A particle in an undecomino with one partition

· A B ·
C D E F
G H I ·
J K · ·

A to K are unit squares. A wall of zero thickness stands between G and J. Bound the lowest eigenvalue λ of the continuum −∇² in the lettered region, with ψ = 0 on its walls. Is the five-point finite-difference eigenvalue a bound here?

Bounds are rounded outwards (lower ones down, upper ones up). Gaps and percentages come from the printed bounds.

Enlarging the region lowers λ, so the enclosing 4×4 box gives λ ≥ π²(1/16 + 1/16) ≥ 1.233. Rounding it into a disc of the same area 11 also lowers it (Faber–Krahn), so λ ≥ 2.4048²π/11 ≥ 1.651. Along a wall-to-wall chord of length ℓ, the kinetic energy is at least π²/ℓ² per unit probability. Summed over the axis-parallel chords through a point, 1/ℓ² is 1/16 + 1/16 = 1/8 in D; 1/16 + 1/9 = 25/144 in E and H; 1/9 + 1/9 = 2/9 in I; 1/16 + 1/4 = 5/16 in A, C and K; 1/9 + 1/4 = 13/36 in B and G; 1/16 + 1 = 17/16 in F; and no less in J. So λ ≥ π²/8 ≥ 1.233.

The inscribed 2×3 rectangle ABDEHI gives λ ≤ 13π²/36 ≤ 3.565. A better trial state mixes the normalized ground states of four rectangles, each extended by zero: u₁ on ABDEHI (2×3, level 3.565), u₂ on CDEGHI (3×2, level 3.565), u₃ on ADHK (1×4, level 10.49) and u₄ on CDEF (4×1, level 10.49). Where they overlap, (∫uᵢuⱼ, ∫∇uᵢ·∇uⱼ) is (0.656, 1.44) for u₁u₂; (0.534, 1.65) for u₁u₃ and u₂u₄; (0.607, 1.05) for u₁u₄ and u₂u₃; (0.335, 0.415) for u₃u₄. These are rounded to the safe side, and ψ = 10u₁ + 10u₂ + u₃ + u₄ has ∫ψ² ≥ 379.51 and ∫|∇ψ|² ≤ 1130.81, so λ ≤ 2.980.

Hersch's method gives each shared edge its own number p, and adds p∫ψ² over that edge to the energy on one side and −p∫ψ² on the other, which changes nothing in total. Each square then separates into intervals with these Robin coefficients at their ends (∞ at walls), and λ is at least the lowest square's level. The table gives each interval's two coefficients and its ground state, with rounded constants and coordinates measured within the square, and adds up the exact levels, each rounded down.

square | x ends: ground state | y ends: ground state | level ≥
A | (∞, 0.1): sin(1.63x) | (−1.1, ∞): sinh(0.553(1−y)) | 2.663 − 0.307 = 2.356
B | (−0.1, ∞): sin(1.50(1−x)) | (−1, ∞): (1−y) | 2.263
C | (∞, −1.1): sinh(0.553x) | (0.1, ∞): sin(1.63(1−y)) | −0.307 + 2.663 = 2.356
D | (1.1, 0.3): cos(1.07x − 0.80) | (0.2, 1.1): cos(1.02y − 0.19) | 1.148 + 1.036 = 2.184
E | (−0.3, 2.7): sin(0.927(1−x) + 0.33) | (0.6, 1): cos(1.18y − 0.47) | 0.859 + 1.383 = 2.242
F | (−2.7, ∞): sinh(2.67(1−x)) | (∞, ∞): sin(πy) | −7.153 + 9.869 = 2.716
G | (∞, −1): x | (∞, −0.1): sin(1.50y) | 2.263
H | (1, 0.6): cos(1.18x − 0.70) | (1.9, −0.2): sin(0.908y + 0.45) | 1.383 + 0.824 = 2.207
I | (−0.6, ∞): sin(1.05(1−x)) | (∞, −0.6): sin(1.05y) | 1.108 + 1.108 = 2.216
J | (∞, −2.7): sinh(2.67x) | (∞, ∞): sin(πy) | −7.153 + 9.869 = 2.716
K | (2.7, ∞): sin(2.41(1−x)) | (∞, −1.9): sinh(1.80y) | 5.819 − 3.236 = 2.583

Hence λ ≥ 2.184, set by D. Subdividing tightens this. Each row below uses the optimal p on its grid for the lower bound, and Rayleigh–Ritz with piecewise biquadratic functions for the upper one. Graded parts grow as 1:3:5:… from both ends.

parts per side | numbers p | functions | lower | upper | gap/upper | time
1 | 13 | 27 | 2.240 | 2.509 | 11% | 5 ms
2 equal | 70 | 141 | 2.321 | 2.480 | 6.4% | 10 ms
4 equal | 316 | 633 | 2.385 | 2.465 | 3.2% | 30 ms
8 equal | 1336 | 2673 | 2.421 | 2.459 | 1.5% | 0.1 s
8 graded | 1336 | 2673 | 2.437 | 2.455 | 0.73% | 0.1 s
16 graded | 5488 | 10977 | 2.4483 | 2.4536 | 0.22% | 0.6 s

The certificate's 2.184 closes 66% of the gap between Faber–Krahn's 1.651 and the upper bound 2.4536.

On a box, the five-point Laplacian always underestimates λ. On this region it gives, in floating point:

spacing | inner points | eigenvalue | verdict
1/2 | 27 | 2.5974 | too high
1/3 | 73 | 2.5578 | too high
1/4 | 141 | 2.5322 | too high
1/6 | 343 | 2.5044 | too high
1/8 | 633 | 2.4904 | too high
1/12 | 1477 | 2.4766 | too high
1/16 | 2673 | 2.4700 | too high
1/24 | 6121 | 2.4637 | too high

So it is not a lower bound here.